Where Temple's bound loses for ¹Σ⁺, ³Σ⁺ and ³Π in CH₂⁶⁺ (line with spacings R and 2R, R = 1 bohr)

Two electrons move in the continuum around fixed nuclei: C, H(1) and H(2) lie on a line in that order, with spacings R and 2R, where R = 1. In atomic units Ĥ = h₁ + h₂ + 1/r₁₂, with h = −∇²/2 − 6/r_C − 1/r_H(1) − 1/r_H(2). Energies omit the nuclear repulsion, 6/1 + 1/2 + 6/3 = 8.5. The point group is C∞v, of whose rotations about the z axis only multiples of 45° are used to sort the states. In each of the sectors ¹Σ⁺ (totally symmetric), ³Σ⁺ and ³Π (transforming like x), the levels are E₀ ≤ E₁ ≤ …, with each multiplet counted once. How is a trial function's residual spread over kinetic energy, and what does weighting it gain?

Bounds are rounded outwards (lower ones and ρ down, upper ones up), and gaps and percentages come from the printed numbers. Gaps, w and w·m are rounded up, and shares of ‖r‖² down.

Certified lower bounds on the levels of h include −19.342 (1σ), −6.464 (2σ), −5.701 (1π), −5.438 (3σ), −3.583 (4σ), −3.141 (2π) and −2.764 (3π). Their sums bound the levels of Ĥ, as the repulsion is positive. Bazley's projection, 1/r₁₂ ≥ (Q r₁₂ Q)⁻¹ with Q spanned by the pairs of 44 orbitals, restores part of it:

sector | some low configurations without repulsion | Bazley's E₀ ≥ | Bazley's E₁ ≥
¹Σ⁺ | (1σ)² −38.684, 1σ 2σ −25.806, 1σ 3σ −24.780 | −35.325 | −24.473
³Σ⁺ | 1σ 2σ −25.806, 1σ 3σ −24.780, 1σ 4σ −22.925 | −24.612 | −23.599
³Π | 1σ 1π −25.043, 1σ 2π −22.483, 1σ 3π −22.106 | −23.742 | −21.799

For a normalized ψ of K symmetrized correlated Gaussians, λ = ⟨Ĥ⟩ is an upper bound and r = (Ĥ − λ)ψ is the residual. If λ < ρ ≤ E₁, then (Ĥ − E₀)(Ĥ − ρ) ≥ 0, which gives Temple's E₀ ≥ λ − ‖r‖²/(ρ − λ). Even with half its kinetic energy, h is certified to stay above −40. So with T the electrons' kinetic energy and any s > 0, Ĥ + c ≥ (T + s)/2 for c = 80 + s/2. Dividing the product by Ĥ + c discounts the residual's short wavelengths, and gives the weighted bound E₀ ≥ λ − μ(ρ + c)/(ρ − λ) for a certified μ ≥ 2⟨r|(T + s)⁻¹|r⟩. Both norms are rounded up far enough to cover the rounding of λ.

Both norms come from m(t) = ⟨r|exp(−tT)|r⟩, in which kinetic energies above about 1/t are damped: ‖r‖² = m(0), and μ must be at least 2∫exp(−st)m(t)dt over t > 0. That integrand is convex, so trapezoids overestimate it, and any μ ≥ Σ w·m will do. The weight w is exp(−st) times the lengths of the intervals beside t, with 2/s for the unbounded one. Each sector's first table has m for several bases, and that sum for the largest, all rounded up. Its second compares some smaller bases' gaps with their error, estimated by the height δ of their λ above the best one.

¹Σ⁺ has ρ = −24.473, s = 20 and c = 90:

t | m, K = 8 | m, K = 32 | m, K = 128 | w | w·m
0 | 146 | 24.9 | 6.20 | 1.00×10⁻⁸ | 6.20×10⁻⁸
1×10⁻⁸ | not computed | not computed | 2.81 | 5.00×10⁻⁸ | 1.41×10⁻⁷
5×10⁻⁸ | not computed | not computed | 0.903 | 1.90×10⁻⁷ | 1.72×10⁻⁷
2×10⁻⁷ | not computed | not computed | 0.141 | 9.50×10⁻⁷ | 1.34×10⁻⁷
1×10⁻⁶ | not computed | 3.49 | 0.0130 | 4.80×10⁻⁶ | 6.24×10⁻⁸
5×10⁻⁶ | not computed | 0.943 | 0.00328 | 1.90×10⁻⁵ | 6.24×10⁻⁸
2×10⁻⁵ | 37.2 | 0.339 | 0.00117 | 9.50×10⁻⁵ | 1.12×10⁻⁷
0.0001 | 12.3 | 0.0890 | 0.000382 | 0.000480 | 1.84×10⁻⁷
0.0005 | 4.32 | 0.0222 | 0.000125 | 0.00189 | 2.37×10⁻⁷
0.002 | 1.46 | 0.00701 | 3.15×10⁻⁵ | 0.00913 | 2.88×10⁻⁷
0.01 | 0.223 | 0.00227 | 4.01×10⁻⁶ | 0.0393 | 1.58×10⁻⁷
0.05 | 0.0194 | 0.000296 | 3.28×10⁻⁷ | 0.0516 | 1.70×10⁻⁸

The sum is at most 1.63×10⁻⁶. With μ = 1.63×10⁻⁶ and λ = −35.0791191 the gap is 1.63×10⁻⁶·65.527/10.6061191 ≤ 0.0000101, against Temple's 6.20/10.6061191 ≤ 0.585. So E₀ ∈ [−35.0791292, −35.0791191].

K | λ | δ | ‖r‖² | μ | Temple gap/δ | weighted gap/δ
2 | −34.320 | 0.759 | 632 | 1.63 | 85 | 14
4 | −34.892 | 0.187 | 434 | 0.432 | 223 | 15
8 | −35.061 | 0.0181 | 146 | 0.0437 | 762 | 15
16 | −35.0772 | 0.00192 | 89.4 | 0.00494 | 4391 | 16
32 | −35.07896 | 0.000159 | 24.9 | 0.000347 | 14766 | 13

³Σ⁺ has ρ = −23.599, s = 20 and c = 90:

t | m, K = 16 | m, K = 64 | m, K = 256 | w | w·m
0 | 101 | 17.6 | 5.62 | 2.00×10⁻⁷ | 1.13×10⁻⁶
2×10⁻⁷ | not computed | not computed | 0.517 | 1.00×10⁻⁶ | 5.17×10⁻⁷
1×10⁻⁶ | not computed | 3.72 | 0.113 | 4.80×10⁻⁶ | 5.43×10⁻⁷
5×10⁻⁶ | not computed | 1.21 | 0.0334 | 1.90×10⁻⁵ | 6.35×10⁻⁷
2×10⁻⁵ | 32.3 | 0.448 | 0.0111 | 9.50×10⁻⁵ | 1.06×10⁻⁶
0.0001 | 10.7 | 0.119 | 0.00287 | 0.000480 | 1.38×10⁻⁶
0.0005 | 3.31 | 0.0330 | 0.000736 | 0.00189 | 1.40×10⁻⁶
0.002 | 1.01 | 0.00937 | 0.000223 | 0.00913 | 2.04×10⁻⁶
0.01 | 0.210 | 0.00191 | 4.83×10⁻⁵ | 0.0393 | 1.90×10⁻⁶
0.05 | 0.0286 | 0.000248 | 6.84×10⁻⁶ | 0.0516 | 3.53×10⁻⁷

The sum is at most 1.10×10⁻⁵. With μ = 1.10×10⁻⁵ and λ = −24.596828 the gap is 1.10×10⁻⁵·66.401/0.997828 ≤ 0.000733, against Temple's 5.62/0.997828 ≤ 5.64. So E₀ ∈ [−24.597561, −24.596828].

K | λ | δ | ‖r‖² | μ | Temple gap/δ | weighted gap/δ
2 | −23.840 | 0.757 | 393 | 1.21 | 2154 | 440
4 | −24.315 | 0.282 | 185 | 0.183 | 916 | 60
8 | −24.497 | 0.0998 | 182 | 0.149 | 2031 | 110
16 | −24.576 | 0.0208 | 101 | 0.0355 | 4970 | 116

³Π has ρ = −21.799, s = 20 and c = 90 (its Gaussians also reach ³Φ, which Bazley's bound puts above −20.872):

t | m, K = 8 | m, K = 32 | m, K = 128 | w | w·m
0 | 146 | 29.0 | 8.17 | 2.00×10⁻⁷ | 1.64×10⁻⁶
2×10⁻⁷ | not computed | not computed | 1.68 | 1.00×10⁻⁶ | 1.68×10⁻⁶
1×10⁻⁶ | not computed | not computed | 0.243 | 4.80×10⁻⁶ | 1.17×10⁻⁶
5×10⁻⁶ | not computed | 3.57 | 0.0503 | 1.90×10⁻⁵ | 9.56×10⁻⁷
2×10⁻⁵ | 70.3 | 0.974 | 0.0187 | 9.50×10⁻⁵ | 1.78×10⁻⁶
0.0001 | 25.7 | 0.257 | 0.00646 | 0.000480 | 3.11×10⁻⁶
0.0005 | 4.69 | 0.0735 | 0.00263 | 0.00189 | 4.98×10⁻⁶
0.002 | 1.31 | 0.0219 | 0.00109 | 0.00913 | 9.96×10⁻⁶
0.01 | 0.304 | 0.00487 | 0.000264 | 0.0393 | 1.04×10⁻⁵
0.05 | 0.0487 | 0.000824 | 2.75×10⁻⁵ | 0.0516 | 1.42×10⁻⁶

The sum is at most 3.71×10⁻⁵. With μ = 3.71×10⁻⁵ and λ = −23.72342 the gap is 3.71×10⁻⁵·68.201/1.92442 ≤ 0.00132, against Temple's 8.17/1.92442 ≤ 4.25. So E₀ ∈ [−23.72474, −23.72342].

K | λ | δ | ‖r‖² | μ | Temple gap/δ | weighted gap/δ
2 | −22.962 | 0.761 | 365 | 1.25 | 412 | 96
4 | −23.529 | 0.194 | 264 | 0.349 | 787 | 71
8 | −23.694 | 0.0294 | 146 | 0.0574 | 2621 | 70

At most 2.72 m(t) of ‖r‖² can lie at kinetic energies T < 1/t, so the rest lies higher. That share is shown for the largest basis, using a lower bound on its ‖r‖². The table also gives the factors by which the error and the two norms fall as K grows, and the enclosure's width relative to the ionization energy (the ion's ground energy, from a separate trial function, less this level's upper bound: −19.336 + 35.079 = 15.743 for ¹Σ⁺, −19.336 + 24.596 = 5.260 for ³Σ⁺, −19.336 + 23.723 = 4.387 for ³Π).

sector | share of ‖r‖² | K | δ falls by | μ by | ‖r‖² by | width | seconds for the largest basis
¹Σ⁺ | 1 − 2.72·0.141/6.18 ≥ 93% at T > 5000000 | 8 → 32 | 114 | 126 | 5.9 | 0.000064% | 15
³Σ⁺ | 1 − 2.72·0.517/5.61 ≥ 74% at T > 5000000 | 4 → 16 | 14 | 5.2 | 1.8 | 0.014% | 48
³Π | 1 − 2.72·0.243/8.15 ≥ 91% at T > 1000000 | 2 → 8 | 26 | 22 | 2.5 | 0.030% | 21